# Onsager's bound, improved by the squares of the random-phase approximation: 2 electrons in 3 orbitals of the cation [CH2+]C=C=O

The cation C₃H₃O⁺ (SMILES [CH2+]C=C=O, with its heavy atoms numbered from the left). Bond lengths in Å: C3–O 1.12. We keep 2 electrons in 3 localized RHF/cc-pVDZ orbitals, and freeze the other 26. Filled in the mean field: 1 = σ(C3–O). Empty: 2 = π*(C3–O), 3 = σ*(C3–O).

H = Σ h_pq E_pq + ½ Σ (pq|rs) (E_pq E_rs − δ_qr E_ps), where E_pq = a†_p↑ a_q↑ + a†_p↓ a_q↓. It is defined by these rounded integrals, in units of 10 millihartree, with h_pq = h_qp and (pq|rs) = (qp|rs) = (rs|pq). Any others are zero.
h11 = −268, h22 = −120, h33 = −74, h13 = 11
(11|11) = 95, (11|22) = 60, (11|33) = 80, (22|22) = 58, (22|33) = 59, (33|33) = 73
(12|12) = 3, (13|13) = 17, (23|23) = 5
(11|13) = −11, (33|13) = −7
(12|23) = 1

Proved bounds are rounded outwards, the gaps between them come from the printed numbers, and a number after “at most” is rounded up. Means, estimates and other approximate numbers below are rounded one at a time, so a list of them can miss its exact total in the last digit, and one that shows as zero may just be small. The bounds and gains that are used to compare choices come from unrounded coefficients, so a proof with rounded ones can differ from them. Choices that are combined are tuned again together, so their gains do not simply add.

The aim is to bound the lowest energy E of 2 electrons from below, by writing H as nonnegative operators plus a one-electron operator. Write E12 for E_pq with p = 1 and q = 2, n1 = E11, T12 = E12 + E21 and |A|² = A†A.

## The repulsion as a sum of squares

Measure the densities from their mean-field values: δn1 = n1 − 2, δn2 = n2 and δn3 = n3. Let X_pq be δn_p for p = q and T_pq for p < q, and W = ½ Σ (pq|rs) X_pq X_rs, summed over p ≤ q and r ≤ s. Then H − W = Σ h_pq E_pq + J − S. Here J is the mean field's Hartree potential less its Hartree energy, and S = ½ Σ (pr|rq) E_pq is the self-interaction:
J = −190 + 190 n1 + 120 n2 + 160 n3 − 22 T13
S = 57.5 n1 + 33 n2 + 47.5 n3 − 8.5 T13

Completing the square in each X in turn (a Cholesky factorization) writes W as a sum of squares of Hermitian operators, whose weights are all positive: δn1 48, δn2 10, δn3 1.0, T12 1.5, T13 6.6, T23 2.3. Dropping W, as Onsager did, leaves
H ≥ −190 − 135.5 n1 − 33 n2 + 38.5 n3 − 2.5 T13
A one-electron operator is least when the lowest eigenvectors of its matrix are filled with two electrons each. Its eigenvalues, rounded down, are −135.54, −33 and 38.53, so E ≥ −190 − 2·135.54 = −461.08. Here and below, weights and slacks are shown rounded, but the weights' signs and the bounds on the eigenvalues were checked in exact arithmetic.

## A trial state

H is small enough to diagonalize numerically, so we use the ground state and its energy to choose a short trial state, allowing up to seven configurations and 26 determinants in all. For an upper bound, mix these configurations, where |200⟩ means a†_1↑ a†_1↓ acting on the vacuum, and so on:
φ1 = |200⟩
φ2 = |002⟩
The determinant |200⟩ has the energy −2·268 + 95 = −441. By the Slater–Condon rules, the lower triangle of ⟨φi|H + 441|φj⟩ is
φ1: 0
φ2: 17, 366
Take ψ = 20 φ1 − φ2. Then ⟨ψ|H + 441|ψ⟩ = −314 and ⟨ψ|ψ⟩ = 401, so E ≤ −441 − 314/401 ≤ −441.78.

## Where the slack is

Dropping W treats every X as if it could stay at zero. But in |200⟩ a transition density T_ia, from an orbital i to an emptier orbital a, has ⟨T_ia²⟩ = n_i − n_a, so the loss should be near ½ Σ (n_i − n_a)(ia|ia) = 3 + 17 = 20. The bounds are in fact about 19.30 apart, of which ⟨W⟩ in ψ is 18.35, and 0.95 is the one-electron operator's mean in ψ above its minimum.

## Squares that nearly vanish on the ground state

The de-excitation E_ia gives zero on the mean-field state, so a square built around it wastes little. With a little T_ia added, w E_ia + c T_ia = (w + c) E_ia + c E_ai has the form of an annihilation operator of the random-phase approximation. For any C = Σ c_pq X_pq and w > 0,
|w E_ia + C|²/w = w E_ai E_ia + ½ (T_ia C + C T_ia) + C²/w + ½ [E_ai − E_ia, C].
The two middle terms come out of W. The commutator is a one-electron operator, by [E_pq, E_rs] = δ_qr E_ps − δ_ps E_rq. The first term has to be paid for by the gap between the two orbitals' levels, which are the coefficients of n_i and n_a in the bound on H above. The operator E_ai E_ia is at most 2, and vanishes if a is empty or i is full, so for any split w = u + v with u, v ≥ 0,
2u (2 − n_i) + 2v n_a − w E_ai E_ia ≥ 0.
Subtracting this from H raises level i by 2u and lowers level a by 2v. For an estimate take C = c T_ia alone. It uses up the term ½ K T_ia² of W, where K = (ia|ia), when c + c²/w = K/2, and its commutator c (n_a − n_i) then gains c for each electron that i has more than a. The levels meet when 2w + 2c reaches their gap Δ, which gives c = KΔ/(2K + 2Δ).

| excitation i → a | K | Δ | c | w | estimated gain |
| --- | --- | --- | --- | --- | --- |
| 1 → 2 | 3 | 102.5 | 1.46 | 49.8 | 2.9 |
| 1 → 3 | 17 | 174 | 7.74 | 79.3 | 15.5 |

Excitations that share an orbital have to share its distance from the Fermi level, so begin with the best set that share none, leaving out any that gains under a tenth as much as the largest. That is 1 → 3 alone, for an estimated gain of 15.5. Once T_ia² is used up, W can stay positive only if its other terms with T_ia go too. So each further X_pq enters C with about (ia|pq)/(1 + 2c/w), less whatever any other squares already take of that coupling. Since all the levels have to fit around one Fermi level, we take w and its split into u and v from a numerical optimization of every coefficient, and then tune them to suit this rule for C.

For 1 → 3 take u = 29 and v = 45:
116 − 58 n1 + 90 n3 − 74 E31E13 ≥ 0
|74 E13 + C13|²/74 ≥ 0, with C13 = 7.69 T13 − 9.1 δn1 − 5.8 δn3
½ [E31 − E13, C13] = −7.69 n1 + 7.69 n3 − 1.65 T13

Subtract all these nonnegative operators from H. An exact Cholesky factorization confirms that what remains of W is still a sum of squares. Its terms in the T_ia² are roughly
1.5 T12² + 0.011 T13²
Dropping it leaves
H ≥ −306 − 69.81 n1 − 33 n2 − 59.19 n3 − 0.85 T13
Its eigenvalues, rounded down, are −69.88, −59.13 and −33, so E ≥ −306 − 2·69.88 = −445.76.

The lower bound is at most 3.98 below the upper bound. Evaluating each nonnegative part in ψ shows where that slack lies.

| part | slack |
| --- | --- |
| the bound on E31E13 | 0.37 |
| the square for 1 → 3 | 0.35 |
| what remains of W | 3.06 |
| the one-electron part | 0.19 |
| rounding of the total and of the rows above | 0.01 |

## What to add next

- A square for another excitation takes its exchange integral out of W, but competes for the same gaps.
- The bound on E_ai E_ia is loose when both electrons have moved from i to a. Squares of pair operators can put that slack to use. A plain square leaves a loss of K − 2c = K²/(K + Δ), which is roughly twice the pair's true correlation energy, so they should win back about half of that.
- Any sum q of the δn is an integer, so q(q + 1) ≥ 0 and q(q − 1) ≥ 0. Subtracting a multiple of the first spends some of W to lower those orbitals' levels, and of the second to raise them, which can leave more room for u and v.
- A leftover term in T_ia lets the one-electron part mix i and a without paying any repulsion. Centring the squares on another density adds that density's potential, which can cancel the term.

With every coefficient optimized numerically, the inequalities used so far would give about −445.70. The table has a selection of candidates. The last column is how much each candidate would add to that, optimized in the same way (computed, not proved).

| candidate | evidence | gain |
| --- | --- | --- |
| a square for 1 → 2 | what remains of W's T12² term is 3.0 in ψ, and level 2 is now 36.8 above level 1 | 3.04 |
| pair squares for 1 → 3 | ½ K²/(K + Δ) ≈ 0.76 | 0.75 |
| a downward shift of levels 1 and 3 | now at −69.8 and −59.2 | 0.00 |
| an upward shift of levels 1 and 3 | now at −69.8 and −59.2 | 0.00 |
| new centres | T13 has the coefficient −0.9, and level 3 is now 10.6 above level 1 | 0.18 |

Go through the best candidates in order of gain, keeping each that still adds enough to those already kept, up to three now and two more in a second and last round. What counts as enough is set afresh in each round, from its best gain and the distance to the upper bound. Take a square for 1 → 2 and pair squares for 1 → 3, for a bound of about −441.94.

After that the others would add: a downward shift of levels 1 and 3, 0.00; an upward shift of levels 1 and 3, 0.00; new centres, 0.01. None of these is much more than a tenth of the distance to the upper bound, so stop there.

## The improved proof

Start again from Onsager's form of H, with new weights and with operators D in place of the C. The weights are found as before, and the D follow the same rule as the C. With that rule and the rounding, the proof can fall short of the optimized bound.

With the pair operator P_p = a_p↓ a_p↑, the bound on E_ai E_ia still holds after subtracting 2u |P_i†|² + 2v |P_a|². Put in their place 2u |P_i† + t P_a†|² + 2v |P_a + t P_i|², which nearly vanish if −t is near the amplitude for moving the pair from i to a. Since 2 (P_a†P_i + P_i†P_a) = T_ia² − 2 E_ai E_ia + n_a − n_i, 2|P_i|² ≤ n_i and 2|P_a†|² ≤ 2 − n_a, that gives
2u (2 − n_i) + 2v n_a + ½ s (T_ia² + n_a − n_i) + u t² (2 − n_a) + v t² n_i − w E_ai E_ia ≥ 0,
where s = 2 (u + v) t and w = u + v + s. We round u t² and v t² up.

For 1 → 3 take u = 0, v = 76 and s = 7.8, so that t ≈ 0.05:
−3.69 n1 + 155.9 n3 + 3.9 T13² − 83.8 E31E13 ≥ 0
|83.8 E13 + D13|²/83.8 ≥ 0, with D13 = 4.37 T13 − 10 δn1 − 6.3 δn3
½ [E31 − E13, D13] = −4.37 n1 + 4.37 n3 − 1.85 T13

For 1 → 2 take u = 0 and v = 45:
90 n2 − 45 E21E12 ≥ 0
|45 E12 + D12|²/45 ≥ 0, with D12 = 1.45 T12 + 0.9 T23
½ [E21 − E12, D12] = −1.45 n1 + 1.45 n2 − 0.45 T13

Subtract all these nonnegative operators from H. An exact Cholesky factorization confirms that what remains of W is still a sum of squares. Its terms in the T_ia² are roughly
0.0033 T12² + 0.0021 T13²
Dropping it leaves
H ≥ −190 − 125.99 n1 − 124.45 n2 − 121.77 n3 − 0.2 T13
Its eigenvalues, rounded down, are −126, −124.45 and −121.77, so E ≥ −190 − 2·126 = −442.

The lower bound is at most 0.22 below the upper bound. Evaluating each nonnegative part in ψ shows where that slack lies.

| part | slack |
| --- | --- |
| the bound on E31E13 | 0.02 |
| the square for 1 → 3 | 0.00 |
| the bound on E21E12 | 0.00 |
| the square for 1 → 2 | 0.09 |
| what remains of W | 0.06 |
| the one-electron part | 0.04 |
| rounding of the total and of the rows above | 0.01 |

## Result

So −442.00 ≤ E ≤ −441.78 is proved for this Hamiltonian. The window is 0.22 wide (about 2.2 millihartree), against the 0.78 by which the upper bound lies below the mean-field determinant. Diagonalizing in floating point gives E ≈ −441.82, which isn't part of the proof.

# The same method for 2 electrons in 3 orbitals of the cation [CH2+]C=C=O with its C3–O bond stretched to 1.55 Å

The cation C₃H₃O⁺ (SMILES [CH2+]C=C=O, with its heavy atoms numbered from the left), with its C3–O bond stretched from 1.12 to 1.55 Å. We keep 2 electrons in 3 localized RHF/cc-pVDZ orbitals, and freeze the other 26. Filled in the mean field: 1 = σ(C3–O). Empty: 2 = π*(C3–O), 3 = σ*(C3–O).

H = Σ h_pq E_pq + ½ Σ (pq|rs) (E_pq E_rs − δ_qr E_ps), where E_pq = a†_p↑ a_q↑ + a†_p↓ a_q↓. It is defined by these rounded integrals, in units of 10 millihartree, with h_pq = h_qp and (pq|rs) = (qp|rs) = (rs|pq). Any others are zero.
h11 = −177, h22 = −114, h33 = −101, h13 = −1
(11|11) = 69, (11|22) = 51, (11|33) = 64, (22|22) = 55, (22|33) = 49, (33|33) = 70
(12|12) = 4, (13|13) = 18, (23|23) = 3
(11|13) = 1, (22|13) = 7, (33|13) = −9
(12|23) = 3

The aim is to bound the lowest energy E of 2 electrons from below, by writing H as nonnegative operators plus a one-electron operator.

## The repulsion as a sum of squares

Measure the densities from their mean-field values: δn1 = n1 − 2, δn2 = n2 and δn3 = n3. Then H − W = Σ h_pq E_pq + J − S.
J = −138 + 138 n1 + 102 n2 + 128 n3 + 2 T13
S = 45.5 n1 + 31 n2 + 45.5 n3 − 2.5 T13

Completing the square in each X in turn (a Cholesky factorization) writes W as a sum of squares of Hermitian operators, whose weights are all positive: δn1 35, δn2 8.7, δn3 5.2, T12 2.0, T13 2.6, T23 0.38. Dropping W, as Onsager did, leaves
H ≥ −138 − 84.5 n1 − 43 n2 − 18.5 n3 + 3.5 T13
Its eigenvalues, rounded down, are −84.69, −43 and −18.32, so E ≥ −138 − 2·84.69 = −307.38.

## A trial state

H is small enough to diagonalize numerically, so we use the ground state and its energy to choose a short trial state, allowing up to seven configurations and 26 determinants in all. For an upper bound, mix these configurations, where |200⟩ means a†_1↑ a†_1↓ acting on the vacuum, and so on:
φ1 = |200⟩
φ2 = |002⟩
φ3 = |020⟩
The determinant |200⟩ has the energy −2·177 + 69 = −285. By the Slater–Condon rules, the lower triangle of ⟨φi|H + 285|φj⟩ is
φ1: 0
φ2: 18, 153
φ3: 4, 3, 112
Take ψ = 50 φ1 − 6 φ2 − 2 φ3. Then ⟨ψ|H + 285|ψ⟩ = −5572 and ⟨ψ|ψ⟩ = 2540, so E ≤ −285 − 5572/2540 ≤ −287.19.

## Where the slack is

Dropping W treats every X as if it could stay at zero. But in |200⟩ a transition density T_ia, from an orbital i to an emptier orbital a, has ⟨T_ia²⟩ = n_i − n_a, so the loss should be near ½ Σ (n_i − n_a)(ia|ia) = 4 + 18 = 22. The bounds are in fact about 20.19 apart, of which ⟨W⟩ in ψ is 17.80, and 2.38 is the one-electron operator's mean in ψ above its minimum. Rounding accounts for the remaining 0.01.

## Squares that nearly vanish on the ground state

| excitation i → a | K | Δ | c | w | estimated gain |
| --- | --- | --- | --- | --- | --- |
| 1 → 2 | 4 | 41.5 | 1.82 | 18.9 | 3.6 |
| 1 → 3 | 18 | 66 | 7.07 | 25.9 | 14.1 |

Excitations that share an orbital have to share its distance from the Fermi level, so begin with the best set that share none, leaving out any that gains under a tenth as much as the largest. That is 1 → 3 alone, for an estimated gain of 14.1. Once T_ia² is used up, W can stay positive only if its other terms with T_ia go too. So each further X_pq enters C with about (ia|pq)/(1 + 2c/w), less whatever any other squares already take of that coupling.

For 1 → 3 take u = 11 and v = 14:
44 − 22 n1 + 28 n3 − 25 E31E13 ≥ 0
|25 E13 + C13|²/25 ≥ 0, with C13 = 7.02 T13 + 0.6 δn1 + 4.5 δn2 − 5.8 δn3
½ [E31 − E13, C13] = −7.02 n1 + 7.02 n3 + 3.2 T13

Subtract all these nonnegative operators from H. An exact Cholesky factorization confirms that what remains of W is still a sum of squares. Its terms in the T_ia² are roughly
2.0 T12² + 0.0088 T13²
Dropping it leaves
H ≥ −182 − 55.48 n1 − 43 n2 − 53.52 n3 + 0.3 T13
Its eigenvalues, rounded down, are −55.53, −53.48 and −43, so E ≥ −182 − 2·55.53 = −293.06.

The lower bound is at most 5.87 below the upper bound.

| part | slack |
| --- | --- |
| the bound on E31E13 | 0.78 |
| the square for 1 → 3 | 0.89 |
| what remains of W | 4.00 |
| the one-electron part | 0.19 |
| rounding of the total and of the rows above | 0.01 |

## What to add next

With every coefficient optimized numerically, the inequalities used so far would give about −292.91. The table has a selection of candidates. The last column is how much each candidate would add to that, optimized in the same way (computed, not proved).

| candidate | evidence | gain |
| --- | --- | --- |
| a square for 1 → 2 | what remains of W's T12² term is 3.6 in ψ, and level 2 is now 12.5 above level 1 | 2.70 |
| pair squares for 1 → 3 | ½ K²/(K + Δ) ≈ 1.93 | 1.44 |
| a downward shift of levels 1 and 3 | now at −55.5 and −53.5 | 0.00 |
| an upward shift of levels 1 and 3 | now at −55.5 and −53.5 | 0.00 |
| new centres | T13 has the coefficient 0.3, and level 3 is now 2.0 above level 1 | 0.06 |

Take a square for 1 → 2 and pair squares for 1 → 3, for a bound of about −288.26.

After that the others would add: a downward shift of levels 1 and 3, 0.04; an upward shift of levels 1 and 3, 0.00; new centres, 0.36.

Take new centres as well, for a bound of about −287.90.

## The improved proof

Start again from Onsager's form of H, with new weights and with operators D in place of the C.

For 1 → 3 take u = 0, v = 24.4 and s = 7.3, so that t ≈ 0.15:
−3.1 n1 + 52.45 n3 + 3.65 T13² − 31.7 E31E13 ≥ 0
|31.7 E13 + D13|²/31.7 ≥ 0, with D13 = 4.66 T13 + 0.8 δn1 + 5.4 δn2 − 7 δn3
½ [E31 − E13, D13] = −4.66 n1 + 4.66 n3 + 3.9 T13

For 1 → 2 take u = 0 and v = 15.2:
30.4 n2 − 15.2 E21E12 ≥ 0
|15.2 E12 + D12|²/15.2 ≥ 0, with D12 = 1.78 T12 + 2.4 T23
½ [E21 − E12, D12] = −1.78 n1 + 1.78 n2 − 1.2 T13

To recentre, replace each X by X − x in the D and in what remains of W, and each E_ia in its square by E_ia − x_ia/2. These squares stay nonnegative, and the commutators don't change. The x are tuned numerically along with the weights, and x_ia tends to have the opposite sign to the leftover coefficient of T_ia:
−0.08 for δn1, 0.02 for δn2, 0.04 for δn3, −0.02 for T13
The old squares minus the new ones is linear in the X, and joins the one-electron part. It is Σ (pq|rs) x_pq (X_rs − ½ x_rs) + ½ Σ (w − 2s) x_ia (T_ia − ½ x_ia). That comes to
3.86809 − 1.96 n1 − 1.16 n2 − 1.16 n3 − 0.831 T13

Subtract all these nonnegative operators from H. An exact Cholesky factorization confirms that what remains of W is still a sum of squares. Its terms in the T_ia² are roughly
0.012 T12² + 0.0050 T13²
Dropping it leaves
H ≥ −134.13191 − 76.92 n1 − 76.34 n2 − 76.77 n3 − 0.031 T13
Its eigenvalues, rounded down, are −76.93, −76.77 and −76.34, so E ≥ −134.13191 − 2·76.93 = −287.99191.

The lower bound is at most 0.81 below the upper bound.

| part | slack |
| --- | --- |
| the bound on E31E13 | 0.05 |
| the square for 1 → 3 | 0.12 |
| the bound on E21E12 | 0.05 |
| the square for 1 → 2 | 0.18 |
| what remains of W | 0.38 |
| the one-electron part | 0.03 |

## Result

So, rounding outwards, −288.00 ≤ E ≤ −287.19 is proved for this Hamiltonian. The window is 0.81 wide (about 8.1 millihartree), against the 2.19 by which the upper bound lies below the mean-field determinant. Diagonalizing in floating point gives E ≈ −287.23, which isn't part of the proof.

# The same method for two empty orbitals and one lone pair of the cation [CH2+]C=C=O with its C3–O bond stretched to 2.80 Å

The cation C₃H₃O⁺ (SMILES [CH2+]C=C=O, with its heavy atoms numbered from the left), with its C3–O bond stretched from 1.12 to 2.80 Å. We keep 2 electrons in 3 localized RHF/cc-pVDZ orbitals, and freeze the other 26. Filled in the mean field: 1 = sp(C3). Empty: 2 = p(C3), 3 = p(O).

H = Σ h_pq E_pq + ½ Σ (pq|rs) (E_pq E_rs − δ_qr E_ps), where E_pq = a†_p↑ a_q↑ + a†_p↓ a_q↓. It is defined by these rounded integrals, in units of 10 millihartree, with h_pq = h_qp and (pq|rs) = (qp|rs) = (rs|pq). Any others are zero.
h11 = −149, h22 = −119, h33 = −53, h13 = −4
(11|11) = 67, (11|22) = 57, (11|33) = 23, (22|22) = 61, (22|33) = 19, (33|33) = 80
(12|12) = 9, (13|13) = 1
(11|13) = 4, (22|13) = 3, (33|13) = −3
(12|23) = 1

The aim is to bound the lowest energy E of 2 electrons from below, by writing H as nonnegative operators plus a one-electron operator.

## The repulsion as a sum of squares

Measure the densities from their mean-field values: δn1 = n1 − 2, δn2 = n2 and δn3 = n3. Then H − W = Σ h_pq E_pq + J − S.
J = −134 + 134 n1 + 114 n2 + 46 n3 + 8 T13
S = 38.5 n1 + 35 n2 + 40.5 n3 + T13

With exact Coulomb integrals W would be a sum of squares, but with these rounded ones, completing squares in the order δn1, δn2, δn3, T12, T13, T23 gives the last of them the weight −0.056. A numerical search for a cheap repair leads us to add 0.25 T23² to W, and take it off again with T23² ≤ 2 n2 + 2 n3. This holds because T_pq² is at most 0, 1, 4, 1 and 0 when orbitals p and q hold 0, 1, 2, 3 and 4 electrons.

Completing the square in each X in turn (a Cholesky factorization) writes W as a sum of squares of Hermitian operators, whose weights are all positive: δn1 34, δn2 6.3, δn3 36, T12 4.5, T13 0.24, T23 0.19. Dropping W, as Onsager did, leaves
H ≥ −134 − 53.5 n1 − 40.5 n2 − 48 n3 + 3 T13
Its eigenvalues, rounded down, are −54.82, −46.69 and −40.5, so E ≥ −134 − 2·54.82 = −243.64.

## A trial state

H is small enough to diagonalize numerically, so we use the ground state and its energy to choose a short trial state, allowing up to seven configurations and 26 determinants in all. For an upper bound, mix these configurations, where |200⟩ means a†_1↑ a†_1↓ acting on the vacuum, and so on:
φ1 = |200⟩
φ2 = |020⟩
The determinant |200⟩ has the energy −2·149 + 67 = −231. By the Slater–Condon rules, the lower triangle of ⟨φi|H + 231|φj⟩ is
φ1: 0
φ2: 9, 54
Take ψ = 20 φ1 − 3 φ2. Then ⟨ψ|H + 231|ψ⟩ = −594 and ⟨ψ|ψ⟩ = 409, so E ≤ −231 − 594/409 ≤ −232.45.

## Where the slack is

Dropping W treats every X as if it could stay at zero. But in |200⟩ a transition density T_ia, from an orbital i to an emptier orbital a, has ⟨T_ia²⟩ = n_i − n_a, so the loss should be near ½ Σ (n_i − n_a)(ia|ia) = 9 + 1 = 10. The bounds are in fact about 11.19 apart, of which ⟨W⟩ in ψ is 7.96, and 3.21 is the one-electron operator's mean in ψ above its minimum. Making W positive costs 0.01. Rounding accounts for the remaining 0.01.

## Squares that nearly vanish on the ground state

| excitation i → a | K | Δ | c | w | estimated gain |
| --- | --- | --- | --- | --- | --- |
| 1 → 2 | 9 | 13 | 2.66 | 3.8 | 5.3 |
| 1 → 3 | 1 | 5.5 | 0.42 | 2.3 | 0.8 |

Excitations that share an orbital have to share its distance from the Fermi level, so begin with the best set that share none, leaving out any that gains under a tenth as much as the largest. That is 1 → 2 alone, for an estimated gain of 5.3. Once T_ia² is used up, W can stay positive only if its other terms with T_ia go too. So each further X_pq enters C with about (ia|pq)/(1 + 2c/w), less whatever any other squares already take of that coupling.

For 1 → 2 take u = 0 and v = 4.7:
9.4 n2 − 4.7 E21E12 ≥ 0
|4.7 E12 + C12|²/4.7 ≥ 0, with C12 = 2.8 T12 + 0.5 T23
½ [E21 − E12, C12] = −2.8 n1 + 2.8 n2 − 0.25 T13

Subtract all these nonnegative operators from H. An exact Cholesky factorization confirms that what remains of W is still a sum of squares. Its terms in the T_ia² are roughly
0.032 T12² + 0.50 T13²
Dropping it leaves
H ≥ −134 − 50.7 n1 − 52.7 n2 − 48 n3 + 3.25 T13
Its eigenvalues, rounded down, are −52.87, −52.7 and −45.84, so E ≥ −134 − 2·52.87 = −239.74.

The lower bound is at most 7.29 below the upper bound.

| part | slack |
| --- | --- |
| the bound on E21E12 | 0.21 |
| the square for 1 → 2 | 1.17 |
| making W positive | 0.01 |
| what remains of W | 1.65 |
| the one-electron part | 4.25 |

## What to add next

With every coefficient optimized numerically, the inequalities used so far would give about −239.60. The table has a selection of candidates. The last column is how much each candidate would add to that, optimized in the same way (computed, not proved).

| candidate | evidence | gain |
| --- | --- | --- |
| a square for 1 → 3 | what remains of W's T13² term is 1.0 in ψ, and level 3 is now 2.7 above level 1 | 4.46 |
| pair squares for 1 → 2 | ½ K²/(K + Δ) ≈ 1.84 | 0.53 |
| a downward shift of levels 1 and 2 | now at −50.7 and −52.7 | 2.97 |
| an upward shift of levels 1 and 2 | now at −50.7 and −52.7 | 0.00 |
| new centres | T13 has the coefficient 3.3, and level 3 is now 2.7 above level 1 | 2.91 |

Take a square for 1 → 3, for a bound of about −235.14. We also tried a downward shift of levels 1 and 2 and new centres, each on top of that, but the gains were only 0.34 and 0.38.

After that the others would add: pair squares for 1 → 2, 0.75; a downward shift of levels 1 and 2, 0.34; an upward shift of levels 1 and 2, 0.00; new centres, 0.38.

Take pair squares for 1 → 2 and new centres as well, for a bound of about −233.89.

## The improved proof

Start again from Onsager's form of H, with new weights and with operators D in place of the C.

For 1 → 2 take u = 0, v = 4 and s = 2.3, so that t ≈ 0.29:
−0.81 n1 + 9.15 n2 + 1.15 T12² − 6.3 E21E12 ≥ 0
|6.3 E12 + D12|²/6.3 ≥ 0, with D12 = 2.41 T12 + 0.6 T23
½ [E21 − E12, D12] = −2.41 n1 + 2.41 n2 − 0.3 T13

For 1 → 3 take u = 0 and v = 2.8:
5.6 n3 − 2.8 E31E13 ≥ 0
|2.8 E13 + D13|²/2.8 ≥ 0, with D13 = 0.43 T13 + 3.1 δn1 + 2.3 δn2 − 2.3 δn3
½ [E31 − E13, D13] = −0.43 n1 + 0.43 n3 + 2.7 T13

To recentre, replace each X by X − x in the D and in what remains of W, and each E_ia in its square by E_ia − x_ia/2. The x are tuned numerically along with the weights, and x_ia tends to have the opposite sign to the leftover coefficient of T_ia:
−0.18 for δn1, 0.14 for δn2, 0.02 for δn3, −0.1 for T13
The old squares minus the new ones is linear in the X, and joins the one-electron part. It is Σ (pq|rs) x_pq (X_rs − ½ x_rs) + ½ Σ (w − 2s) x_ia (T_ia − ½ x_ia). That comes to
7.7588 − 4.02 n1 − 1.64 n2 + 0.42 n3 − 0.6 T13

Subtract all these nonnegative operators from H. An exact Cholesky factorization confirms that what remains of W is still a sum of squares. Its terms in the T_ia² are roughly
0.018 T12² + 0.0040 T13²
Dropping it leaves
H ≥ −126.2412 − 53.87 n1 − 53.7 n2 − 53.61 n3
Its eigenvalues, rounded down, are −53.87, −53.7 and −53.61, so E ≥ −126.2412 − 2·53.87 = −233.9812.

The lower bound is at most 1.54 below the upper bound.

| part | slack |
| --- | --- |
| the bound on E21E12 | 0.17 |
| the square for 1 → 2 | 0.38 |
| the bound on E31E13 | 0.00 |
| the square for 1 → 3 | 0.21 |
| making W positive | 0.01 |
| what remains of W | 0.75 |
| the one-electron part | 0.01 |
| rounding of the total and of the rows above | 0.01 |

## Result

So, rounding outwards, −233.99 ≤ E ≤ −232.45 is proved for this Hamiltonian. The window is 1.54 wide (about 15 millihartree), against the 1.45 by which the upper bound lies below the mean-field determinant. Diagonalizing in floating point gives E ≈ −232.47, which isn't part of the proof.